Smearing bounds for an electron gas in four bands

Point charges Z fill space on a rigid background of charge density −3/(4πr_s³), with Coulomb forces, in Hartree units. We bound the ground-state energy per particle, ε, at r_s = 0.2, 1.5, 15 and 50.

Species | Fixed share | Z | Principal masses | Statistics
A | 0.2 | 1 | 1, 1, 5 | Fermi, four flavours
B | 0.1 | 1 | 2, 2, 40 | Fermi, four flavours
C | 0.5 | 1 | 3 | Fermi, four flavours
D | 0.2 | 1 | 8 | Fermi, four flavours

Bounds are rounded outwards (lower ones down, upper ones up), and each species' trial energy is rounded up. Gaps come from the printed numbers.

Following Lieb and Narnhofer, smear each charge over a radius R, with a share Q(y) of it within yR. By Newton's theorem that lowers the repulsion, and with the self-energies Z²α/R added the electrostatic energy is positive. Here α = (1 + ∫₀¹Q²/y² dy)/2. The background costs ZβR²/(2r_s³) more, with β = ∫₀¹y² dQ. The best R = r_s∛(Zα/β) bounds the potential energy by −cZ^(5/3)/r_s, where c = (3/2)∛(α²β).

(a) The density ∝ (1 + 4y³) has Q = (1/3)y³ + (2/3)y⁶, so Q²/y² = (1/9)y⁴ + (4/9)y⁷ + (4/9)y¹⁰. Then 2α = 1 + 1/45 + 1/18 + 4/99 = 123/110, and β = 1/5 + 1/2 = 7/10. So ∛(α/β) = 0.9278 and c ≤ 0.9039.

(b) The density ∝ y(1 − y²) has Q = 3y⁴ − 2y⁶, so Q²/y² = 9y⁶ − 12y⁸ + 4y¹⁰. Then 2α = 1 + 9/7 − 4/3 + 4/11 = 304/231, and β = 2 − 3/2 = 1/2. So ∛(α/β) = 1.096 and c ≤ 0.9007.

(c) The density ∝ (1 + 3y²)(1 − y³) has Q = (40/47)y³ + (72/47)y⁵ − (20/47)y⁶ − (45/47)y⁸, so Q²/y² = (1600/2209)y⁴ + (5760/2209)y⁶ − (1600/2209)y⁷ + (5184/2209)y⁸ − (6480/2209)y⁹ + (400/2209)y¹⁰ − (6480/2209)y¹¹ + (1800/2209)y¹² + (2025/2209)y¹⁴. Then 2α = 1 + 320/2209 + 5760/15463 − 200/2209 + 576/2209 − 648/2209 + 400/24299 − 540/2209 + 1800/28717 + 135/2209 = 2852532/2211209, and β = 24/47 + 360/329 − 15/47 − 36/47 = 171/329. So ∛(α/β) = 1.075 and c ≤ 0.9004.

The uniform ball has α = β = 3/5 and c = 9/10, the best of these. Ideal Fermi seas, with the masses' geometric mean, bound the kinetic energy by (0.2 × 0.13922 + 0.1 × 0.027624 + 0.5 × 0.14617 + 0.2 × 0.029757)/r_s² = 0.10964/r_s². From above, fermions take the best of a Fermi sea, a polarized one and a polarized determinant of Gaussians on a bcc lattice. The species are either mixed but independent, or apart in neutral domains, and the table has each one's energy per particle.

r_s | 0.2 | 1.5 | 15 | 50
ε ≥, (a) | −1.779 | −0.5539 | −0.05978 | −0.01804
ε ≥, (b) | −1.763 | −0.5518 | −0.05956 | −0.01798
ε ≥, (c) | −1.761 | −0.5516 | −0.05954 | −0.01797
ε ≥, uniform balls | −1.759 | −0.5513 | −0.05952 | −0.01796
A mixed | 2.474 (sea) | −0.0723 (sea) | −0.02503 (crystal) | −0.00885 (crystal)
B mixed | −0.016 (sea) | −0.1274 (crystal) | −0.02294 (crystal) | −0.00753 (crystal)
C mixed | 2.212 (sea) | −0.1417 (polarized) | −0.03684 (crystal) | −0.01248 (crystal)
D mixed | −0.319 (sea) | −0.2205 (crystal) | −0.03084 (crystal) | −0.00980 (crystal)
ε ≤, mixed | 1.536 | −0.1421 | −0.03188 | −0.01072
A apart | 8.456 (sea) | −0.0485 (sea) | −0.03766 (crystal) | −0.01428 (crystal)
B apart | 1.683 (sea) | −0.1787 (polarized) | −0.04464 (crystal) | −0.01543 (crystal)
C apart | 3.983 (sea) | −0.1393 (sea) | −0.04482 (crystal) | −0.01546 (crystal)
D apart | 0.358 (sea) | −0.3105 (crystal) | −0.05059 (crystal) | −0.01641 (crystal)
ε ≤, apart | 3.923 | −0.1593 | −0.04452 | −0.01541
best gap/(0.9/r_s) | 73% | 65% | 25% | 14%